Delsarte–Yudin and Cohn–Woo three-point bounds for 32 particles on the sphere S³ with the Riesz repulsion 1/r^(3/2)

N = 32 classical particles lie on the unit sphere in ℝ⁴, and r is the chord between two. The energy E sums 1/r^(3/2) over all 496 pairs, and E₀ is its minimum.

Bounds are rounded outwards (lower ones down, upper ones up). The percentages that pairs and triples leave or close come from the printed bounds, and shares of the slack are rounded so that they add up.

With t = x·y = 1 − r²/2, a pair has f(t) = 1/(2 − 2t)^(3/4). The zonal polynomials of S³ are P₁ = t, P₂ = (4t² − 1)/3, P₃ = 2t³ − t, P₄ = (16t⁴ − 12t² + 1)/5, P₅ = (16t⁵ − 16t³ + 3t)/3, P₆ = (64t⁶ − 80t⁴ + 24t² − 1)/7, P₇ = 16t⁷ − 24t⁵ + 10t³ − t, … By the addition theorem, each structure factor S_k = 1 + (1/16) Σ_pairs P_k(t) is a sum of squares. For h = Σ c_k P_k,
E = 512 c₀ − 16 h(1) + Σ_pairs (f − h) + 16 Σ_(k≥1) c_k S_k,
so E₀ ≥ 512 c₀ − 16 h(1) if h ≤ f and c₁, c₂, … ≥ 0.

Where should h touch f? The uniform moments are ⟨t^j⟩ = 0, 1/4, 0, 1/8, 0, 5/64, 0, … If S₁ to S_m vanished, a particle's 31 partners would have Σ t^j = 32⟨t^j⟩ − 1 = −1, 7, −1, 3, −1, 3/2, −1, … up to j = m. Rule m, the Gauss or Radau quadrature for these sums, puts w partners at each root t of a polynomial. As f's derivatives are nonnegative, its Hermite interpolant there is an h ≤ f. Each has c_k ≥ 0, and proves E₀ ≥ 16 Σ w f. The last column is the rule's own 1 + Σ w P_(m+1)(t), which no real configuration can make negative. All entries are calculated from the unrounded t and w.
m | polynomial | t (w) | f(t) | lower bound | S_(m+1)
1 | 31t + 1 | −1/31 (31) | 0.5806 | 287.9 | −9.3
2 | (t + 1)(5t − 1) | −1 (6), 1/5 (25) | 0.3536, 0.7029 | 315.1 | −9.6
3 | 9t² + t − 2 | −0.530 (14.74), 0.419 (16.26) | 0.4322, 0.8936 | 334.41 | −4.3
4 | (t + 1)(6t² − t − 1) | −1 (2), −1/3 (16.2), 1/2 (12.8) | 0.3536, 0.4792, 1.000 | 340.32 | −3.6
5 | 18t³ + 6t² − 7t − 1 | −0.752 (6.36), −0.134 (14.33), 0.553 (10.31) | 0.3904, 0.5412, 1.087 | 343.111 | −0.51
6 | (t + 1)(24t³ + 6t² − 9t − 1) | −1 (0.4), −0.700 (6.76), −0.107 (13.77), 0.557 (10.06) | 0.3536, 0.3993, 0.5510, 1.095 | 343.290 | 3.3
At m = 7, 8t⁴ + 40t³ + 9t² − 15t − 2 has a root outside (−1, 1). Rule 6 has S₈ = 3.9, S₉ = −2.0, S₁₀ = 0.38, S₁₁ = 1.1, S₁₂ = 1.2. Imposing S_k ≥ 0 up to k = 22 gives 343.376.

For an explicit h of degree 6, round the nodes to −1, −0.7, −0.7, −0.1, −0.1, 0.55, 0.55 (doubled where h is tangent). Calculated unrounded and shown to 6 decimals, f's divided differences are
order 0: 0.353553, 0.399384, 0.399384, 0.553583, 0.553583, 1.082226, 1.082226
order 1: 0.152769, 0.176199, 0.256999, 0.377443, 0.813297, 1.803711
order 2: 0.078099, 0.134666, 0.200741, 0.670544, 1.523713
order 3: 0.062852, 0.110124, 0.375843, 1.312567
order 4: 0.052525, 0.212575, 0.74938
order 5: 0.103258, 0.429444
order 6: 0.210442
h = 0.353553 + 0.152769(t + 1) + 0.078099(t + 1)(t + 0.7) + 0.062852(t + 1)(t + 0.7)² + 0.052525(t + 1)(t + 0.7)²(t + 0.1) + 0.103258(t + 1)(t + 0.7)²(t + 0.1)² + 0.210442(t + 1)(t + 0.7)²(t + 0.1)²(t − 0.55)
= 0.594302 + 0.439564t + 0.354286t² + 0.352164t³ + 0.520916t⁴ + 0.534665t⁵ + 0.210442t⁶
= 0.764429 + 0.782729 P₁ + 0.64751 P₂ + 0.443414 P₃ + 0.24499 P₄ + 0.10025 P₅ + 0.023017 P₆.
Here f − h = (t + 1)(t + 0.7)²(t + 0.1)²(t − 0.55)² f⁽⁷⁾(ξ)/5040 ≥ 0, h(1) = 3.00634 and E₀ ≥ 343.28.

Could real particles follow rule 6? Call its shells A, B, C, D. The polynomials ℓ_a = Σ ℓ_ak P_k that are 1 on shell a and 0 on the others are −0.05 − 0.3 P₁ − 0.45 P₂ − 1.2 P₃, 0.3483 − 0.0444 P₁ + 1.8428 P₂ + 2.2355 P₃, 0.2967 − 0.7184 P₁ − 2.4352 P₂ − 1.42 P₃, 0.405 + 1.0628 P₁ + 1.0424 P₂ + 0.3845 P₃. Sums of their products would be uniform averages, so a pair in shell c, at t, would carry 32 Σ ℓ_ak ℓ_bk P_k(t)/n_k − ℓ_a(1)δ_bc − ℓ_b(1)δ_ac triangles with the other sides a and b, where n_k = 1, 4, 9, 16 counts harmonics. The table uses the unrounded t and ℓ, and takes each triangle on one of its sides.
ab on c | Gram determinant | count
AA on A | −4 | 1.2
AB on A | −2.892 | −2.629
AC on A | −1.225 | 2.566
AD on A | −0.196 | −1.737
BB on A | −1.963 | 5.946
BC on A | −0.652 | −6.555
BD on A | −0.021 | 10.002
CC on A | −0.046 | 15.74
CD on A | −0.203 | 2.02
DD on A | −1.242 | −0.221
BB on B | −1.159 | −0.888
BC on B | −0.097 | 2.203
BD on B | 0.255 | 4.097
CC on B | 0.471 | 6.743
CD on B | 0.271 | 5.214
DD on B | −0.547 | 0.162
CC on C | 0.963 | 4.644
CD on C | 0.679 | 4.36
DD on C | 0.301 | 3.085
DD on D | 0.415 | 4.743
The count is negative for AB on A, AD on A, BC on A, DD on A and BB on B. The count is positive, although a negative determinant forbids the triangle, for AA on A, AC on A, BB on A, BD on A, CC on A, CD on A, BC on B and DD on B.

For three distinct particles x, y, z let u = x·y, v = x·z, p = y·z − uv and q = (1 − u²)(1 − v²). The zonal polynomials of the azimuths about x become Q₀ = 1, Q₁ = p, Q₂ = (3p² − q)/2, Q₃ = (5p³ − 3pq)/2, Q₄ = (35p⁴ − 30p²q + 3q²)/8, Q₅ = (63p⁵ − 70p³q + 15pq²)/8, … Averaged over triples, M_k[i, j] = 30⟨u^i v^j Q_k⟩ + ⟨u^(i+j) (1 − u²)^k⟩ is positive semidefinite, by the same addition theorem, and the Gram determinant requires q ≥ p². A semidefinite program adds this up to total degree D, and interval arithmetic verifies its bound.
D | moments | nearest shells t (w) with w > 0.06, uncertified | lower bound | seconds
12 | 101 | …, −0.51 (2.5), −0.24 (5.2), −0.03 (8.8), 0.55 (6), 0.58 (3.9) | 343.407 | 0.95
14 | 146 | …, −0.27 (7.1), −0.02 (7.4), 0.2 (0.8), 0.56 (8.7), 0.61 (1) | 343.507 | 3.5
16 | 203 | …, −0.16 (8.1), 0.06 (4.5), 0.36 (0.4), 0.57 (9), 0.63 (0.3) | 343.551 | 7.5

The best of 1000 numerical descents has, numerically, 7 kinds of site, with t from −0.929 to 0.628. Its verified energy gives 343.551 ≤ E₀ ≤ 343.988. Random positions average 428.03, so the correlation energy (the amount that the upper bound saves) is 84.04. Pairs alone leave 0.73% of the correlation energy. Triples close 5.1% of that at D = 12, 21.4% at D = 14 and 28.6% at D = 16, leaving 0.52%.

At D = 14 the gain over pairs (uncertified) falls to 25% without M₁, 58% without M₂, 51% without M₃ and 79% without M₅. It stays above 95% without any one of q ≥ p², M₀ and M₄. These tests don't cover the other constraints. At D = 16, S₁ to S₁₀ are 0, 0, 0, 0.0011, 0.00072, 0.20, 3.6, 1.8, 0.21, 0.34 in the relaxed optimum (where 0 means under 10⁻⁴) and 7.5×10⁻⁷, 0.00019, 0.0068, 0.014, 0.040, 0.41, 3.3, 1.7, 0.28, 0.73 in the trial. On the trial, the certificate's slack comes from penalized triangles (39%), M₄ (18%), M₂ (13%), M₃ (10%), M₅ (9%), M₁ (8%) and smaller terms (3%). No pair's slack can exceed the gap, so interval bounds on it show that a ground state has every r ≥ 0.39.